Charge transfer with three strictly correlated electrons on 7 sites of a triangular lattice

A finite lattice model has three electrons, at most one per site. Along two unit vectors at 60°, the sites are A (1,0), B (2,0), C (0,1), D (1,1), E (2,1), F (0,2), G (1,2):

   A B
  C D E
   F G

The softened Coulomb pair energy 180/(r + 2) is rounded to w = 60, 48, 45 at squared distances r² = 1, 3, 4. For 0 ≤ x ≤ 0.4 the mean occupations are ρ = A 0.9 − x, B 0.4 − x, C 0.9 − x, D 0.4, E x, F 0.3 + x, G 0.1 + x. A plan is a mixture of configurations (lists of occupied sites) with these means, and V(x) is the least mean repulsion of any plan.

The pair energies are
   B  C  D  E  F  G
A 60 60 60 48 48 45
B    48 60 60 45 48
C       60 45 60 48
D          60 60 60
E             48 60
F                60

Lower bounds. For a potential u on the sites, let c be the least of repulsion minus summed u over the 35 configurations. Averaging over a plan gives V(x) ≥ c + Σ u_i ρ_i(x), a line of slope u_E + u_F + u_G − u_A − u_B − u_C. Each u below is optimal at the stated x, and a configuration that attains c is in brackets.
1. At x = 0, u = (30, 15, 30, 27, 0, 15, 0) has c = 168 − 75 = 93 (ABC) and Σuρ = 75.3 − 60x, so V ≥ 168.3 − 60x.
2. At x = 0.4, u = (9, 0, 18, 24, 0, 18, 9) has c = 153 − 36 = 117 (ACG) and Σuρ = 40.2, so V ≥ 157.2.
3. Lines 1 and 2 cross at x ≈ 0.19, where u = (15, 3, 24, 27, 0, 12, 0) has c = 180 − 66 = 114 (ACD) and Σuρ = 50.7 − 30x, so V ≥ 164.7 − 30x.
4. Lines 1 and 3 cross at x = 0.12, where u = (24, 12, 24, 27, 0, 12, 0) has c = 153 − 48 = 105 (ABF) and Σuρ = 62.4 − 48x, so V ≥ 167.4 − 48x.
5. Lines 2 and 3 cross at x = 0.25, where u = (9, 0, 18, 24, 0, 12, 3) has c = 153 − 30 = 123 (ACG) and Σuρ = 37.8 − 12x, so V ≥ 160.8 − 12x.
6. Lines 1 and 4 cross at x ≈ 0.08, where u = (27, 12, 27, 27, 0, 15, 0) has c = 153 − 54 = 99 (ABF) and Σuρ = 68.7 − 51x, so V ≥ 167.7 − 51x.
7. Lines 3 and 5 cross at x ≈ 0.22, where u = (12, 0, 21, 24, 0, 12, 0) has c = 153 − 33 = 120 (ACE) and Σuρ = 42.9 − 21x, so V ≥ 162.9 − 21x.

Upper bounds. At both ends, and wherever the highest line changes, a plan attains it:
x = 0: 0.4 ACD + 0.2 ABC + 0.1 ABF + 0.1 ACF + 0.1 ACG + 0.1 BCF costs 0.4·180 + 0.2·168 + 0.1·153 + 0.1·168 + 0.1·153 + 0.1·153 = 168.3.
Lines 1 and 6, x = 0.6/9 = 1/15: 0.4 ACD + 1/6 ABF + 1/6 ACG + 1/6 BCF + 1/15 ACE + 1/30 ACF costs 0.4·180 + (1/6)·153 + (1/6)·153 + (1/6)·153 + (1/15)·153 + (1/30)·168 = 164.3.
Lines 6 and 4, x = 0.3/3 = 0.1: 0.3 ACD + 0.2 ACG + 0.2 BCF + 0.1 ABF + 0.1 ACE + 0.1 ADF costs 0.3·180 + 0.2·153 + 0.2·153 + 0.1·153 + 0.1·153 + 0.1·168 = 162.6.
Lines 4 and 3, x = 2.7/18 = 0.15: 0.25 ACG + 0.25 ADF + 0.2 BCF + 0.15 ACE + 0.1 ACD + 0.05 BCD costs 0.25·153 + 0.25·168 + 0.2·153 + 0.15·153 + 0.1·180 + 0.05·168 = 160.2.
Lines 3 and 7, x = 1.8/9 = 0.2: 0.3 ACG + 0.3 ADF + 0.2 BCF + 0.1 ACE + 0.1 CDE costs 0.3·153 + 0.3·168 + 0.2·153 + 0.1·153 + 0.1·165 = 158.7.
Lines 7 and 5, x = 2.1/9 = 7/30: 1/3 ACG + 4/15 ADF + 1/6 BCF + 2/15 CDE + 1/15 AEF + 1/30 CEF costs (1/3)·153 + (4/15)·168 + (1/6)·153 + (2/15)·165 + (1/15)·144 + (1/30)·153 = 158.
Lines 5 and 2, x = 3.6/12 = 0.3: 0.2 ACG + 0.2 ADF + 0.2 AEF + 0.2 CDG + 0.1 BCF + 0.1 CEF costs 0.2·153 + 0.2·168 + 0.2·144 + 0.2·168 + 0.1·153 + 0.1·153 = 157.2.
x = 0.4: 0.3 CDG + 0.2 AEF + 0.2 AFG + 0.2 CEF + 0.1 ADF costs 0.3·168 + 0.2·144 + 0.2·153 + 0.2·153 + 0.1·168 = 157.2.
Mixing neighbouring plans attains it in between, so V is exact throughout. Its greatest sag below its end-to-end chord is 4.05, and relative to that the largest gap was 48% with 2 lines, 15% with 3 or 4 and 3.7% with 5 or 6.

At a kink two potentials are optimal, so their difference stops a combination of counts n from fluctuating:
x | slope | in every optimal plan
1/15 | −60 → −51 | n(ABC) = 2
0.1 | −51 → −48 | n(ACF) = 2
0.15 | −48 → −30 | n(AB) = 1
0.2 | −30 → −21 | n(EFG) = 1
7/30 | −21 → −12 | n(G) − n(AC) = −1
0.3 | −12 → 0 | n(FG) = 1
For any bias b between −48 and −30, V(x) − bx is least at x = 0.15.